Bounds on C₃¹⁶⁺ (isosceles triangle with apex angle 120°, R = 0.5 bohr) carried over from other molecules

Two electrons move in the continuum around fixed nuclei: C(1) and C(3) are each a distance R from C(2), at an angle of 120°, where R = 0.5. In atomic units Ĥ = h₁ + h₂ + 1/r₁₂, with h = −∇²/2 − 6/r_C(1) − 6/r_C(2) − 6/r_C(3). Energies omit the nuclear repulsion, 2·36/0.5 + 36/0.866 ≈ 185.57. The point group is C2v, with C(1) at (0, 0.43, −0.08), C(2) at (0, 0, 0.17) and C(3) at (0, −0.43, −0.08). How well do certified results for other charges and sizes bound the energy E of its lowest singlet and triplet, with no new integral?

Bounds are rounded outwards (lower ones down, upper ones up), with L/κ and its weighted sum rounded down and the cost of missing charge up. Percentages come from the printed numbers.

Let another molecule have the certified lower bound L, and fit on some of these centres when enlarged κ times. Scaling gives κT − ΣZ/r + 1/r₁₂ ≥ L/κ with its charges Z, where T is the kinetic energy. Averaging over equivalent placings shares those charges out. From a library of solved molecules of comparable charge and size, a linear program picks some, with weights w that use no more repulsion than Ĥ has (Σw ≤ 1), and leave a share t = 1 − Σwκ ≥ 0 of T. If charges totalling z are missing once w is rounded down, they and tT are bounded like a hydrogenic atom, which costs z²/t for singlets and 5z²/(8t) for triplets. Then E is at least Σ wL/κ less that cost. Each row names a molecule, its charges and the centres that it is put on, and κ is the first two centres' distance here over that in the molecule (rounded up if irrational).

singlets of diatomics | L | κ | Z at C(1) | Z at C(2) | L/κ | w
Ne₂¹⁸⁺ (10, 10) on C(1), C(2) | −154.873 | 0.5/0.4 = 1.25 | 5 | 10 | −123.899 | 0.214
Ne₂¹⁸⁺ (10, 10) on C(1), C(2) | −141.214 | 0.5/0.5 = 1 | 5 | 10 | −141.214 | 0.385
N₂¹²⁺ (7, 7) on C(1), C(3) | −62.137 | 0.866025/1 ≈ 0.86603 | 7 | 0 | −71.750 | 0.266
FO¹⁵⁺ (9, 8) on C(1), C(3) | −91.595 | 0.866025/1 ≈ 0.86603 | 8.5 | 0 | −105.765 | 0.133
weighted sum |  | 0.99804597 | 5.9875 | 5.99 | −114.0341 | 0.998

With z = 2·0.0125 + 0.01 and t = 0.00195403, E ≥ −114.0341 − 0.6270 = −114.6611.

singlets of up to three centres | L | κ | Z at C(1) | Z at C(2) | L/κ | w
B₃¹³⁺ (5, 5, 5) on C(1), C(2), C(3) | −43.253 | 0.5/1 = 0.5 | 5 | 5 | −86.506 | 0.8
Ne₂¹⁸⁺ (10, 10) on C(1), C(3) | −141.214 | 0.866025/0.5 ≈ 1.73206 | 10 | 0 | −81.530 | 0.2
weighted sum |  | 0.746412 | 6 | 4 | −85.5108 | 1

With z = 2 and t = 0.253588, E ≥ −85.5108 − 15.7737 = −101.2845. From above, the library's best singlet trial function for this shape, that of B₃¹³⁺ (5, 5, 5) on C(1), C(2), C(3), with κ = 5/6, has T ≤ 22.426, 1/r₁₂ ≤ 2.399 and Σ1/r ≥ 4.352 at C(1)/C(3) and 7.897 at C(2), so E ≤ 22.426/(5/6)² + (2.399 − 12·4.352 − 6·7.897)/(5/6) ≤ −84.354.

triplets of diatomics | L | κ | Z at C(1) | Z at C(2) | L/κ | w
Ne₂¹⁸⁺ (10, 10) on C(1), C(2) | −146.584 | 0.5/0.4 = 1.25 | 5 | 10 | −117.268 | 0.345
Ne₂¹⁸⁺ (10, 10) on C(1), C(2) | −138.079 | 0.5/0.5 = 1 | 5 | 10 | −138.079 | 0.065
O₂¹⁴⁺ (8, 8) on C(1), C(2) | −88.981 | 0.5/0.6 = 5/6 | 4 | 8 | −106.778 | 0.235
FO¹⁵⁺ (9, 8) on C(1), C(3) | −88.557 | 0.866025/1 ≈ 0.86603 | 8.5 | 0 | −102.257 | 0.352
weighted sum |  | 37384721/37500000 | 5.982 | 5.98 | −110.5199 | 0.997

With z = 2·0.018 + 0.02 and t = 115279/37500000, E ≥ −110.5199 − 0.6376 = −111.1575.

triplets of up to three centres | L | κ | Z at C(1) | Z at C(2) | L/κ | w
B₃¹³⁺ (5, 5, 5) on C(1), C(2), C(3) | −54.247 | 0.5/0.6 = 5/6 | 5 | 5 | −65.097 | 0.524
B₃¹³⁺ (5, 5, 5) on C(1), C(2), C(3) | −42.277 | 0.5/1 = 0.5 | 5 | 5 | −84.554 | 0.475
weighted sum |  | 809/1200 | 4.995 | 4.995 | −74.2740 | 0.999

With z = 2·1.005 + 1.005 and t = 391/1200, E ≥ −74.2740 − 17.4365 = −91.7105. From above, the library's best triplet trial function for this shape, that of B₃¹³⁺ (5, 5, 5) on C(1), C(2), C(3), with κ = 5/6, has T ≤ 26.567, 1/r₁₂ ≤ 1.417 and Σ1/r ≥ 5.292 at C(1)/C(3) and 5.860 at C(2), so E ≤ 26.567/(5/6)² + (1.417 − 12·5.292 − 6·5.860)/(5/6) ≤ −78.439.

Solving this system directly shows the losses. In brackets is each bound's distance from the direct upper bound, relative to the ionization energy (the ion's ground energy, from a separate trial function, less this level's upper bound: −43.729 + 84.371 = 40.642 for ¹A₁, −43.729 + 78.455 = 34.726 for ³B₂):

spin | direct enclosure | direct, without electron repulsion | carried lower bounds | carried upper bound
singlet | [−84.372042, −84.371888] | −87.502 (7.7%) | −114.6611 (75%), −101.2845 (42%) | −84.354 (0.044%)
triplet | [−78.455873, −78.455746] | −80.235 (5.1%) | −111.1575 (94%), −91.7105 (38%) | −78.439 (0.048%)